Sturmian bounds for H₆⁵⁺ as a piece of the triangular lattice

Nuclei 1–6, each of charge 1, are fixed in the xy plane at (0,0), (1,1), (3,1), (5,1), (7,1) and (8,2), with x in units of 0.5 and y in units of 0.5√3. An electron in ℝ³, at distances r₁, …, r₆ from them, has H = −½Δ − 1/r₁ − … − 1/r₆ in atomic units. We enclose its ground energy E.

Bounds are rounded outwards (lower ones down, upper ones up), and the ratios Mv/v up for E's lower bound and down for its upper one. Gaps and percentages of −E come from the printed bounds.

The point group C₂h makes the sites within {1,6}, {2,5} and {3,4} equivalent. The table gives the distances Rᵢⱼ, the potential of the other charges Zⱼ, and ⟨H⟩ (rounded up) in each nucleus's own 1s orbital. Distances, overlaps and matrices are shown rounded, but used unrounded.
site | to 1 | to 2 | to 3 | to 4 | to 5 | to 6 | Σ Zⱼ/Rᵢⱼ | 1s energy
1 | 0 | 1 | 1.73 | 2.65 | 3.61 | 4.36 | 2.46 | −2.63
2 | 1 | 0 | 1 | 2 | 3 | 3.61 | 3.11 | −3.03
3 | 1.73 | 1 | 0 | 1 | 2 | 2.65 | 3.46 | −3.33
Site 3 gives E ≤ −3.33, and merging all 6 units of charge gives E ≥ −18.

In the inner product of −½Δ + k²/2, k/rᵢ = Σₙ Pᵢₙ/n, where Pᵢₙ projects on the n² Sturmians of shell n about site i (hydrogen orbitals, all with exponent k). So H ≥ −k²/2 exactly when K = Σ ZᵢPᵢₙ/n is at most k (Birman–Schwinger). Past shell N, replacing 1/n by 1/(N+1) raises K and gives a lower bound on E, while replacing it by 0 gives an upper bound. As Σₙ Pᵢₙ = 1, either leaves a finite matrix.

For N = 1, K ≤ 3 + ½Σ ZᵢPᵢ₁, and that sum's nonzero eigenvalues are those of Mᵢⱼ = S(Rᵢⱼ)Zⱼ, with the overlap S(R) = (1+kR)e^(−kR). For a positive v, the top one lies between the least and greatest (Mv)ᵢ/vᵢ (Collatz–Wielandt). At k = 3.7, S(1) = 0.116, S(1.73) = 0.012, S(2) = 0.0051, S(2.65) = 0.00060 and the rest are under 0.0005. Here are M, with its columns summed over equivalent sites, and a v:
M | 1,6 | 2,5 | 3,4 | v | Mv/v
1 | 1.000 | 0.116 | 0.013 | 1 | 1.130
2 | 0.116 | 1.000 | 0.121 | 1 | 1.238
3 | 0.013 | 0.121 | 1.116 | 1 | 1.251
So K ≤ 3 + 1.251/2 ≤ 3.7, and E ≥ −6.845.
For the upper bound, K ≥ Σ ZᵢPᵢ₁. At k = 1.92, S(1) = 0.428, S(1.73) = 0.156, S(2) = 0.104, S(2.65) = 0.038, S(3) = 0.021, S(3.61) = 0.0078 and S(4.36) = 0.0022. Here are M, with its columns summed over equivalent sites, and a v:
M | 1,6 | 2,5 | 3,4 | v | Mv/v
1 | 1.002 | 0.436 | 0.193 | 2 | 2.042
2 | 0.436 | 1.021 | 0.532 | 3 | 2.021
3 | 0.193 | 0.532 | 1.428 | 4 | 1.923
So K reaches 1.923 ≥ 1.92, and E ≤ −1.8432.

More shells, with k tuned, give these bounds in interval arithmetic. Only functions invariant under C₂h are needed, as the ground state is positive.
N | functions | tail 6/(N+1) | lower | upper | gap/(−E) | time
1 | 3 | 3 | −6.55 | −1.89 | 121% | 50 ms
2 | 12 | 2 | −4.57 | −2.64 | 50% | 40 ms
3 | 30 | 3/2 | −4.09 | −3.21 | 23% | 40 ms
4 | 60 | 6/5 | −3.94 | −3.54 | 10% | 40 ms
6 | 168 | 6/7 | −3.869 | −3.788 | 2.1% | 90 ms
8 | 360 | 2/3 | −3.857 | −3.829 | 0.73% | 0.2 s
12 | 1092 | 6/13 | −3.8509 | −3.8440 | 0.18% | 2.3 s
14 | 1680 | 2/5 | −3.8501 | −3.8456 | 0.12% | 5.2 s
From N = 8 to 14 the gap falls like N^−3.3. The upper bound passes site 3's −3.33 by N = 4. An uncertified Ritz calculation in 294 Gaussians gives −3.8484.

A cut only misprices the weight beyond it. Here, uncertified, are the N = 14 trial state's weights ⟨Pᵢₙ⟩ in percent, the Gaussians' ⟨1/rᵢ⟩ = −∂E/∂Zᵢ, and the same derivative of the N = 2 lower bound.
site | n=1 | 2 | 3 | 4 | 5 | 6 | n>6 | ⟨1/rᵢ⟩ | at N=2
1 | 3.5 | 11.4 | 21.6 | 23.8 | 18.1 | 10.3 | 11.3 | 0.521 | 0.935
2 | 15.9 | 23.8 | 24.5 | 18.0 | 9.2 | 4.1 | 4.5 | 0.780 | 1.19
3 | 43.1 | 30.9 | 17.9 | 4.4 | 2.2 | 0.5 | 1.0 | 1.19 | 1.43
So ⟨−½Δ⟩ ≈ −3.848 + 2×0.521 + 2×0.780 + 2×1.19 ≈ 1.1. Cutting only some sites from 8 shells to 2 drops the lower bound from −3.857 to −4.207 for {1,6} (9.1% of −E), −4.039 for {2,5} (4.7%) and −3.905 for {3,4} (1.2%).

Changing the charge of {2,5}, at N = 8:
charge | E
0.25 | [−2.750, −2.735]
0.5 | [−3.106, −3.089]
0.75 | [−3.474, −3.453]
1 | [−3.857, −3.829]
1.25 | [−4.261, −4.222]
1.5 | [−4.696, −4.635]
E is concave in it, with slope −2⟨1/r₂⟩. So the chords from 1 to 0.5 and 1.25 prove 0.72 ≤ ⟨1/r₂⟩ ≤ 0.864.